Quantum Max Cut on a graph with 7 vertices and 12 edges

On 7 qubits, hᵢⱼ = (1 − SWAPᵢⱼ)/2 projects on a singlet. Bound the top eigenvalue λ of Σ hᵢⱼ over the 12 edges 1–2, 1–6, 2–3, 2–4, 2–6, 2–7, 3–4, 4–5, 4–6, 4–7, 5–6, 6–7.

Bounds are rounded outwards (lower ones down, upper ones up). Percentages come from the printed bounds, and the share of λ that the matching achieves is rounded down.

Any state's score bounds λ from below. A maximum cut, {1,3,5,7} | {2,4,6}, misses 2–4, 2–6, 4–6, and scores 9/2 as a product state. Singlets on the matching 2–7, 3–4, 5–6 leave 1/4 on the other edges, and score 3 + 9/4 = 5.25.

From above, a star of d edges has Σh ≤ (d+1)/2, so the positive parts of 2⟨h⟩ − 1 form a fractional matching. Its dual, yᵢ + yⱼ ≥ 1 with y = 1 on {2,4,6} (0 elsewhere), gives λ ≤ (12 + 3)/2 = 7.5.

Squares of Hermitian operators are nonnegative, and expand by h² = h and {hᵢⱼ, hᵢₖ} = (hᵢⱼ + hᵢₖ − hⱼₖ)/2. Images are under the 6 symmetries generated by (2 6)(3 5) and (1 3)(4 6).
  (2 − (h₁₂ + h₂₃ + h₂₇))² = 4 − 2(h₁₂ + h₂₃ + h₂₇) − 0.5(h₁₃ + h₁₇ + h₃₇), weight 3, 3 images
  (2 − (h₂₇ + h₄₇ + h₆₇))² = 4 − 2(h₂₇ + h₄₇ + h₆₇) − 0.5(h₂₄ + h₂₆ + h₄₆), weight 12
  (3 − 2(h₁₂ + h₁₆ + h₂₆))² = 9 − 6(h₁₂ + h₁₆ + h₂₆), weight 4, 3 images
The weighted sum is ≥ 0, with constant 3×3×4 + 12×4 + 3×4×9 = 192. Dropping non-edges, each coefficient of −h should reach 30:
  1–2, 1–6, 2–3, 3–4, 4–5, 5–6: 3×2 + 4×6 = 30
  2–4, 2–6, 4–6: 12×0.5 + 4×6 = 30
  2–7, 4–7, 6–7: 3×2 + 12×2 = 30
So λ ≤ 192/30 = 6.4.

Diagonalization certifies 6.07077 ≤ λ ≤ 6.07078. Measured from the lower end, the stars are 24% off and these squares 5.4%. At level k of a hierarchy, a semidefinite program finds the best sum of squares of degree-k polynomials in Paulis or swaps:
  Pauli level 1 (6 moments): λ ≤ 7.6099, 25% off
  swap level 1 (28 moments): λ ≤ 6.1247, 0.89% off
  Pauli level 2 (28 moments): λ ≤ 6.0788, 0.13% off
  swap level 2 (51 moments, 0.3 s): λ ≤ 6.07078, <0.001% off

Uncertified ⟨h⟩ at swap level 1 (in brackets, the top eigenstate), for one edge of each symmetry class: 0.66 (0.65) on 1–2, 0.13 (0.10) on 2–4, 0.58 (0.62) on 2–7.

Total spin 7/2 scores 0. For each lower total spin S, the top eigenvalue, and its bound from swap level 1 with ⟨hS²⟩ = S(S+1)⟨h⟩ imposed:
  S = 5/2, irrep [6,1], dimension 7 − 1 = 6: x/2 ≈ 3.118, where x² − 8x + 11 = 0; bound 3.120
  S = 3/2, irrep [5,2], dimension 21 − 7 = 14: 5.126; bound 5.168
  S = 1/2, irrep [4,3], dimension 35 − 21 = 14: x/2 ≈ 6.071, where x⁴ − 34x³ + 420x² − 2228x + 4260 = 0; bound 6.122
Only S = 1/2 has a bound reaching λ.

By the printed squares alone, the matching achieves 5.25/6.4 ≥ 82.0% of λ.